How much charge puts NHe⁸⁺'s 1sσ level at −32?

An electron in ℝ³ has H = −½Δ − λ(7/r_A + 2/r_B) in atomic units, with A and B fixed 0.25 apart. 1sσ is the lowest level with axial angular momentum 0. We enclose the coupling λ at which its energy is −32.

Bounds are rounded outwards (lower ones down, upper ones up), and the denominator ⟨P·WP⟩ is rounded down. Gaps come from the printed bounds.

Put ξ = (r_A+r_B)/0.25, η = (r_B−r_A)/0.25 and ψ = e^(−ξ)P(ξ,η). Times 2r_Ar_B, the equation becomes LP = λWP, with W = 2.25ξ + 1.25η ≥ 1 and
LP = −(ξ²−1)(P_ξξ − 2P_ξ) − 2ξ(P_ξ − P) − (1−η²)(P_ηη − P) + 2ηP_η.
L is symmetric for the weight e^(−2ξ), under which ξ and η are independent, with ⟨ξ⟩ = 3/2, ⟨ξ²⟩ = 5/2, ⟨η²⟩ = 1/3, ⟨η⁴⟩ = 1/5, ⟨η⁶⟩ = 1/7, ⟨η⁸⟩ = 1/9 and ⟨η¹⁰⟩ = 1/11.

λ is the lowest eigenvalue of this problem, and Temple's bound needs a floor ρ under the second. The values of 1/λ are the eigenvalues of the attraction relative to −½Δ + 32. For one charge Z they are (1/8)Z times 1 (once), 1/2, 1/3, …, from hydrogen's levels at m = 0. By Weyl's inequality, the sum's second is at most A's second plus B's first. So 1/λ₂ ≤ (7/8)(1/2) + (1/4)(1), and ρ = 16/11 will do. Adding the two top ones already gives λ ≥ 8/9.

L acts as
L(1) = 1 + 2ξ − η²,
L(η) = 3η + 2ξη − η³,
L(η²) = −2 + 7η² + 2ξη² − η⁴,
L(η³) = −6η + 13η³ + 2ξη³ − η⁵,
so P = 9 + 6η + 3η² + η³ has LP = 3 + 18ξ + 12η + 12ξη + 12η² + 6ξη² + 7η³ + 2ξη³ − 3η⁴ − η⁵ and WP = 20.25ξ + 11.25η + 13.5ξη + 7.5η² + 6.75ξη² + 3.75η³ + 2.25ξη³ + 1.25η⁴.
Then ⟨P·LP⟩/⟨P·WP⟩ ≈ 447.3746/448.8535, the mean, is between 0.9967 and 0.99671, so λ ≤ 0.99671. The residual f = LP − WP is
3 − 2.25ξ + 0.75η − 1.5ξη + 4.5η² − 0.75ξη² + 3.25η³ − 0.25ξη³ − 4.25η⁴ − η⁵.
Averaged over η, f² is about 15.318 − 20.887ξ + 7.2089ξ², and its exact coefficients give ⟨f²⟩ ≤ 2.01. The variance is at most ⟨f²/W⟩/⟨P·WP⟩, and W ≥ 1 puts that under 2.01/(1×448.8535) ≤ 0.00448. Temple's bound, mean − variance/(ρ − mean), is λ ≥ 0.9967 − 0.00448/(16/11 − 0.99671) ≥ 0.9869.

Goerisch's device recovers what W ≥ 1 wastes: for any polynomial w, ⟨f²/W⟩ ≤ 2⟨fw⟩ − ⟨Ww²⟩ + ⟨(f−Ww)²⟩/1. From 2.01 at w = 0, the best w of degrees (0,1) in ξ and η gives 1.70 (λ ≥ 0.98842), (1,2) gives 0.703 (λ ≥ 0.99327), (1,4) gives 0.606 (λ ≥ 0.99375), (2,6) gives 0.469 (λ ≥ 0.99441) and (4,8) gives 0.436 (λ ≥ 0.99457).

At w = 0, dropping any term but the 9 from 9 + 6η + 3η² + η³ leaves [0.54, 1.07] without 6η, [0.81, 1.01] without 3η² and [0.974, 0.998] without η³.

Lehmann's method maximizes Temple's bound over all P of given degrees in ξ and η, still with ρ = 16/11. The small w has the same degrees as P, and the large w, which the gap refers to, one more in ξ and two more in η. Each row raises whichever degree turns out to help more.
degrees | λ ≥ (small w) | λ ≥ (large w) | λ ≤ | gap/λ | time
(0,0) | 0.534 | 0.879 | 1.087 | 21% | 1 ms
(0,1) | 0.890 | 0.962 | 1.008 | 4.6% | 2 ms
(0,2) | 0.9805 | 0.9909 | 0.9972 | 0.63% | 3 ms
(0,3) | 0.9889 | 0.9941 | 0.9967 | 0.26% | 4 ms
(1,3) | 0.99510 | 0.99568 | 0.99605 | 0.037% | 10 ms
(2,3) | 0.99558 | 0.99584 | 0.99602 | 0.018% | 30 ms
(2,4) | 0.995922 | 0.995974 | 0.996007 | 0.0033% | 40 ms
(3,4) | 0.9959850 | 0.9959969 | 0.9960051 | 0.00082% | 60 ms
(4,4) | 0.9959952 | 0.9960009 | 0.9960049 | 0.00040% | 0.1 s

By scaling, charges 7 and 2 at the distance 0.25λ have the energy (−32)/λ². By the virial theorem, distance times energy falls as they part, so NHe⁸⁺ at 0.25 has 1sσ below (−32)/0.996005 ≤ −32.12.